Anticommuting sets for a compass model on a graph of five sites and six bonds

Each site has a spin ½ with Pauli matrices X, Y, Z, and a string is a product of these. Enclose the lowest eigenvalue E₀ of
  (a) H = −3Z₁Z₂ − 3X₁X₃ − 3Y₂Y₃ − 2X₂X₄ − 2Z₃Z₄ − 3Z₄Z₅
  (b) H = 3Z₁Z₂ + 3X₁X₃ + 3X₂X₃ + 2Y₂Y₄ + 2Z₃Z₄ + 2X₄X₅
  (c) H = −Z₁Z₂ + X₁X₃ + 2Y₂Y₃ + X₂X₄ + 2Z₃Z₄ + Y₄Y₅

Bounds are rounded outwards (lower ones down, upper ones up). Percentages come from the rounded numbers as printed.

(a) Giving each term its own lowest eigenvalue, E₀ ≥ −16. These terms anticommute:
  Z₁Z₂ with X₁X₃, Y₂Y₃, X₂X₄
  X₁X₃ with Y₂Y₃, Z₃Z₄
  Y₂Y₃ with X₂X₄, Z₃Z₄
  X₂X₄ with Z₃Z₄, Z₄Z₅
A sum Σ aP of mutually anticommuting strings squares to Σ a², so it is at least −√(Σ a²). Splitting the terms into such groups,
  −3Z₁Z₂ − 3X₁X₃ − 3Y₂Y₃ ≥ −√(9 + 9 + 9) = −3√3
  −2X₂X₄ − 3Z₄Z₅ ≥ −√(4 + 9) = −√13
  −2Z₃Z₄ ≥ −2
and E₀ ≥ −2 − 3√3 − √13 ≥ −10.8018.

Putting a = ⟨P⟩ gives Σ⟨P⟩² ≤ 1 on any such set. These inequalities can be added with weights, even where the sets overlap. The weighted sets
  6 × {Z₁Z₂, X₁X₃, Y₂Y₃}
  3 × {X₁X₃, Y₂Y₃, Z₃Z₄}
  1 × {Y₂Y₃, X₂X₄, Z₃Z₄}
  5 × {X₂X₄, Z₄Z₅}
add up to 6⟨Z₁Z₂⟩² + 9⟨X₁X₃⟩² + 10⟨Y₂Y₃⟩² + 6⟨X₂X₄⟩² + 4⟨Z₃Z₄⟩² + 5⟨Z₄Z₅⟩² ≤ 15. By Cauchy–Schwarz, with each squared coupling divided by its coefficient in that sum,
  ⟨H⟩² ≤ 15·(9/6 + 9/9 + 9/10 + 4/6 + 4/4 + 9/5) = 103,
so E₀ ≥ −√103 ≥ −10.1489.

For an upper bound, start from the uniform mixture with Z₁Z₂ = Z₃Z₄ = Z₄Z₅ = 1. With c = cos θ and s = sin θ, U = exp(iθG/2) has U†PU = cP + i·sPG if P anticommutes with G. Apply U in turn for
  G = Y₁Z₂X₃, c₁ = 15/17, s₁ = −8/17
  G = Y₂X₃Z₄, c₂ = 15/17, s₂ = 8/17
  G = X₂Y₄Z₅, c₃ = 40/41, s₃ = −9/41
Only products of the fixed strings have nonzero means in the starting state, so ⟨Z₁Z₂⟩ = ⟨Z₃Z₄⟩ = c₁c₂c₃ = 9000/11849, ⟨X₁X₃⟩ = −s₁ = 8/17, ⟨Y₂Y₃⟩ = c₁s₂c₃ = 4800/11849, ⟨X₂X₄⟩ = −s₃ = 9/41, ⟨Z₄Z₅⟩ = c₃ = 40/41. This gives ⟨H⟩ = −3·(9000/11849) − 3·(8/17) − 3·(4800/11849) − 2·(9/41) − 2·(9000/11849) − 3·(40/41) ≤ −9.7906.

Hence −10.1489 ≤ E₀ ≤ −9.7906, a gap of 3.7% of the trial energy's depth below the spectrum's mean (at 0). Numerically (uncertified) E₀ ≈ −9.8557, so the lower bound has 82% of the slack.

(b) Term by term, E₀ ≥ −15. These terms anticommute:
  Z₁Z₂ with X₁X₃, X₂X₃, Y₂Y₄
  X₁X₃ with Z₃Z₄
  X₂X₃ with Y₂Y₄, Z₃Z₄
  Y₂Y₄ with Z₃Z₄, X₄X₅
  Z₃Z₄ with X₄X₅
Grouping the terms,
  3Z₁Z₂ + 3X₂X₃ + 2Y₂Y₄ ≥ −√(9 + 9 + 4) = −√22
  3X₁X₃ + 2Z₃Z₄ ≥ −√(9 + 4) = −√13
  2X₄X₅ ≥ −2
and E₀ ≥ −2 − √13 − √22 ≥ −10.2960.

The weighted sets
  2 × {Z₁Z₂, X₁X₃}
  1 × {X₁X₃, Z₃Z₄}
  3 × {Z₁Z₂, X₂X₃, Y₂Y₄}
  2 × {Y₂Y₄, Z₃Z₄, X₄X₅}
add up to 5⟨Z₁Z₂⟩² + 3⟨X₁X₃⟩² + 3⟨X₂X₃⟩² + 5⟨Y₂Y₄⟩² + 3⟨Z₃Z₄⟩² + 2⟨X₄X₅⟩² ≤ 8. By Cauchy–Schwarz,
  ⟨H⟩² ≤ 8·(9/5 + 9/3 + 9/3 + 4/5 + 4/3 + 4/2) = 1432/15,
so E₀ ≥ −9.7708.

For an upper bound, start from the uniform mixture with X₁X₃ = X₂X₃ = X₄X₅ = −1. Apply U in turn for
  G = Z₁Y₂X₃, c₁ = 15/17, s₁ = 8/17
  G = Z₂X₃Y₄, c₂ = 12/13, s₂ = −5/13
  G = Z₃Y₄X₅, c₃ = 24/25, s₃ = 7/25
Then ⟨Z₁Z₂⟩ = −s₁ = −8/17, ⟨X₁X₃⟩ = −c₁c₃ = −72/85, ⟨X₂X₃⟩ = −c₁c₂c₃ = −864/1105, ⟨Y₂Y₄⟩ = c₁s₂ = −75/221, ⟨Z₃Z₄⟩ = −c₂s₃ = −84/325, ⟨X₄X₅⟩ = −c₂c₃ = −288/325. This gives ⟨H⟩ = 3·(−8/17) + 3·(−72/85) + 3·(−864/1105) + 2·(−75/221) + 2·(−84/325) + 2·(−288/325) ≤ −9.2666.

Hence −9.7708 ≤ E₀ ≤ −9.2666, a gap of 5.4% of the trial energy's depth below the spectrum's mean (at 0). Numerically E₀ ≈ −9.4165, so the lower bound has 70% of the slack.

(c) Term by term, E₀ ≥ −8. These terms anticommute:
  Z₁Z₂ with X₁X₃, Y₂Y₃, X₂X₄
  X₁X₃ with Y₂Y₃, Z₃Z₄
  Y₂Y₃ with X₂X₄, Z₃Z₄
  X₂X₄ with Z₃Z₄, Y₄Y₅
  Z₃Z₄ with Y₄Y₅
Grouping the terms,
  −Z₁Z₂ + X₁X₃ + 2Y₂Y₃ ≥ −√(1 + 1 + 4) = −√6
  X₂X₄ + 2Z₃Z₄ + Y₄Y₅ ≥ −√(1 + 4 + 1) = −√6
and E₀ ≥ −2√6 ≥ −4.8990.

The weighted sets
  1 × {Z₁Z₂, X₁X₃, Y₂Y₃}
  1 × {Z₁Z₂, Y₂Y₃, X₂X₄}
  2 × {X₁X₃, Y₂Y₃, Z₃Z₄}
  2 × {X₂X₄, Z₃Z₄, Y₄Y₅}
add up to 2⟨Z₁Z₂⟩² + 3⟨X₁X₃⟩² + 4⟨Y₂Y₃⟩² + 3⟨X₂X₄⟩² + 4⟨Z₃Z₄⟩² + 2⟨Y₄Y₅⟩² ≤ 6. By Cauchy–Schwarz,
  ⟨H⟩² ≤ 6·(1/2 + 1/3 + 4/4 + 1/3 + 4/4 + 1/2) = 22,
so E₀ ≥ −√22 ≥ −4.6905.

For an upper bound, take these blocks side by side (unnormalized, with Z = 1 on ↑):
  |↑⟩ + 3|↓⟩ on site 1, with ⟨X₁⟩ = 3/5, ⟨Z₁⟩ = −4/5
  (2 + i)|↑↑↑⟩ + (1 + 2i)|↑↑↓⟩ + (2 − i)|↑↓↑⟩ + (−1 + 2i)|↑↓↓⟩ − 3|↓↑↑⟩ − 7i|↓↑↓⟩ + 7|↓↓↑⟩ + 3i|↓↓↓⟩ on sites 2, 3 and 4, with ⟨Z₂⟩ = −12/17, ⟨X₃⟩ = −9/17, ⟨Y₄⟩ = 12/17, ⟨X₂X₄⟩ = −5/17, ⟨Y₂Y₃⟩ = ⟨Z₃Z₄⟩ = −10/17
  |↑⟩ − i|↓⟩ on site 5, with ⟨Y₅⟩ = −1
A term's mean is the product of its parts' means in the blocks. This gives ⟨H⟩ = −(−4/5)·(−12/17) + (3/5)·(−9/17) + 2·(−10/17) − 5/17 + 2·(−10/17) + (12/17)·(−1) = −72/17 ≤ −4.2352.

Hence −4.6905 ≤ E₀ ≤ −4.2352, a gap of 11% of the trial energy's depth below the spectrum's mean (at 0). Numerically E₀ ≈ −4.4436, so the lower bound has 54% of the slack.